Casimir bounds for Fe₃Ni₃ as a ring of 5 with one edge capped

Sites 1, 2, 6 are Fe³⁺ (s = 5/2); sites 3, 4, 5 are Ni²⁺ (s = 1). H = Σ J Sᵢ·Sⱼ over 7 bonds (model values, cm⁻¹):
J = 60 on 1–6, 2–6
J = 40 on 1–2
J = 30 on 1–5, 2–3
J = 8 on 3–4, 4–5
Bound E₀, the lowest of its 5832 energies, by splitting H into solvable pieces.

Bounds are rounded outwards (lower ones down, upper ones up). Gaps, the slack and its shares come from the printed numbers.

If H is a sum of pieces, E₀ is at least the sum of their lowest eigenvalues. S(A) sums the spins on the sites A, so S(A)² = Σ s(s+1) + 2Σ Sᵢ·Sⱼ. Two such spins of sizes a and b, coupled to c (written a ⊗ b → c), have S(A)·S(B) = [c(c+1) − a(a+1) − b(b+1)]/2. Images are under (1 2)(3 5).

Minimizing each bond, E₀ ≥ −40×(5/2)×(5/2 + 1) − 2×30×1×(5/2 + 1) − 2×60×(5/2)×(5/2 + 1) − 2×8×1×(1 + 1) = −1642. That would need S₁·S(2,5,6) = −2×8.75 − 3.5 = −21, below its minimum −17.5.

A star is a site with some of its neighbours. A linear program shares the couplings among stars:
  20 S₁·S(2,5,6) ≥ −20×(5/2)×(6 + 1) = −350; likewise S₂·S(1,3,6)
  8 S₃·S(2,4) ≥ −8×1×(7/2 + 1) = −36; likewise S₅·S(1,4)
  40 S₆·S(1,2) ≥ −40×(5/2)×(5 + 1) = −600
  2 S₁·S₅ ≥ −2×1×(5/2 + 1) = −7; likewise S₂·S₃
Pairs in several pieces get their full J: 2×20 = 40 on 1–2; 20 + 8 + 2 = 30 on 1–5; 40 + 20 = 60 on 1–6 (and pairs equivalent by symmetry). So E₀ ≥ −2×350 − 2×36 − 600 − 2×7 = −1386. No weights do better: ⟨Sᵢ·Sⱼ⟩ = −6.5 on 1–2; −3.5 on 1–5, 2–3; −7.5 on 1–6, 2–6; −1 on 3–4, 4–5 obeys all such inequalities at this energy. But it makes S(1,2,6)² = 26.25 + 2×(−6.5 − 2×7.5) = −16.75, below its minimum 0.75.

Adding triangles:
  20 S(1,2,6)² ≥ 20×(1/2)×(3/2) = 15
  8 S₃·S(2,4) ≥ −8×1×(7/2 + 1) = −36; likewise S₅·S(1,4)
  20 S₆·S(1,2) ≥ −20×(5/2)×(5 + 1) = −300
  22 S₁·S₅ ≥ −22×1×(5/2 + 1) = −77; likewise S₂·S₃
Pairs in several pieces get their full J: 22 + 8 = 30 on 1–5; 40 + 20 = 60 on 1–6 (and pairs equivalent by symmetry). Subtract the squares' s(s+1) terms, 60×8.75 = 525. So E₀ ≥ 15 − 2×36 − 300 − 2×77 − 525 = −1036.

S(A)², S(B)² and S(A)·S(B) commute, so mixed pieces are solvable too, bonded or not:
  15.2 S(1,2)·S(3,5,6) + 8.4 S(1,2)² + 6.9 S(3,5,6)² is least at 3 ⊗ 7/2 → 1/2: 15.2×(−13.5) + 8.4×12 + 6.9×15.75 = 4.275
  −16.8 S₃·S(1,5,6) + 4.2 S(1,5,6)² is least at 1 ⊗ 2 → 3: −16.8×2 + 4.2×6 = −8.4 [2 images]
  6.4 S₃·S(2,4,5) + 0.8 S(2,4,5)² is least at 1 ⊗ 7/2 → 5/2: 6.4×(−4.5) + 0.8×15.75 = −16.2 [2 images]
  −1.6 S₄·S(1,2) + 0.2 S(1,2)² is least at 1 ⊗ 4 → 5: −1.6×4 + 0.2×20 = −2.4
  36.4 S₆·S(1,2) + 11.4 S(1,2)² is least at 5/2 ⊗ 3 → 1/2: 36.4×(−10) + 11.4×12 = −227.2
  −5.4 S₆·S(3,5) + 3.5 S(3,5)² is least at 5/2 ⊗ 1 → 7/2: −5.4×2.5 + 3.5×2 = −6.5
Pairs in several pieces get their full J: 22.8 + 16.8 + 0.4 = 40 on 1–2; 15.2 + 1.6 − 16.8 = 0 on 1–3; 1.6 − 1.6 = 0 on 1–4; 15.2 + 8.4 + 6.4 = 30 on 1–5; 36.4 + 15.2 + 8.4 = 60 on 1–6; 6.4 + 1.6 = 8 on 3–4; 13.8 + 7 + 2×6.4 − 2×16.8 = 0 on 3–5; 13.8 + 8.4 − 5.4 − 16.8 = 0 on 3–6 (and pairs equivalent by symmetry). Subtract the squares' s(s+1) terms, 65.3×8.75 + 32.4×2 = 636.175. So E₀ ≥ 4.275 − 2×8.4 − 2×16.2 − 2.4 − 227.2 − 6.5 − 636.175 = −917.2.

Any state's mean energy bounds E₀ from above. A collinear state with 3, 5, 6 down frustrates 1–2 and gives −2×375 − 2×75 − 2×8 + 250 = −666. In a coupled state Sᵢ acts as gᵢS(A) (projection theorem), with g = 1 at first. Joining A to B adds the energy K times the product S(A)·S(B), where K = Σ J gᵢgⱼ over the bonds between them:
  S₂ with S₃, 5/2 ⊗ 1 → 3/2: product (3.75 − 8.75 − 2)/2 = −3.5, K = 30, energy −105; g scales by (8.75 − 3.5)/3.75 = 7/5 and −2/5.
  S(2,3) with S₆, 3/2 ⊗ 5/2 → 2: product (6 − 3.75 − 8.75)/2 = −3.25, K = 60×(7/5) = 84, energy −273; g scales by (3.75 − 3.25)/6 = 1/12 and 11/12.
  S(2,3,6) with S₅, 2 ⊗ 1 → 3: product (12 − 6 − 2)/2 = 2, K = 0, energy 0; g scales by (6 + 2)/12 = 2/3 and 1/3.
  S₁ with S(2,3,5,6), 5/2 ⊗ 3 → 1/2: product (0.75 − 8.75 − 12)/2 = −10, K = 40×(7/90) + 30×(1/3) + 60×(11/18) = 448/9, energy −4480/9; g scales by (8.75 − 10)/0.75 = −5/3 and 8/3.
  S(1,2,3,5,6) with S₄, 1/2 ⊗ 1 → 1/2: product (0.75 − 0.75 − 2)/2 = −1, K = 8×(−8/135) + 8×(8/9) = 896/135, energy −896/135.
So E₀ ≤ −105 − 273 − 4480/9 − 896/135 < −882.41, with S = 1/2.

method | certified E₀ | relative gap to −901.46
7 bonds | ≥ −1642.00 | 82%
+ 12 stars | ≥ −1386.00 | 54%
+ 1 triangle | ≥ −1036.00 | 15%
8 pieces as above | ≥ −917.20 | 1.7%
best mixed pieces found (<0.1 s) | ≥ −916.35 | 1.7%
SDP, ⟨O†O⟩ ≥ 0 for O linear in the spins (9 moments, <0.1 s) | ≥ −1019.87 | 13%
SDP, O quadratic (75 moments, <0.1 s) | ≥ −909.95 | 0.94%
collinear | ≤ −666.00 | 26%
coupled | ≤ −882.41 | 2.1%
diagonalization (blocks ≤ 120, <0.1 s) | −901.47 to −901.46 | 0

Uncertified ⟨Sᵢ·Sⱼ⟩, averaged over images, in the ground state (coupled state in brackets): −0.32 (−0.78) on 1–2, −3.20 (−3.42) on 1–5, −5.68 (−5.33) on 1–6, −0.90 (−0.41) on 3–4. The last split's slack, −901.46 + 917.2 = 15.74, divides among its pieces by how far their means in that state (from unrounded correlations) exceed their minima:
piece | mean | minimum | share with images
36.4 S₆·S(1,2) + 11.4 S(1,2)² | −221.6 | −227.2 | 36%
6.4 S₃·S(2,4,5) + 0.8 S(2,4,5)² | −14.34 | −16.2 | 24%
−16.8 S₃·S(1,5,6) + 4.2 S(1,5,6)² | −7.14 | −8.4 | 16%
−5.4 S₆·S(3,5) + 3.5 S(3,5)² | −4.84 | −6.5 | 11%
−1.6 S₄·S(1,2) + 0.2 S(1,2)² | −0.86 | −2.4 | 10%
15.2 S(1,2)·S(3,5,6) + 8.4 S(1,2)² + 6.9 S(3,5,6)² | 4.94 | 4.275 | 4%
Rounding makes the shares total 101%.

Diagonalization finds S = 1/2 for the ground state. It puts other total spins, led by 3/2, above −886.26, so at least 15.2 cm⁻¹ higher.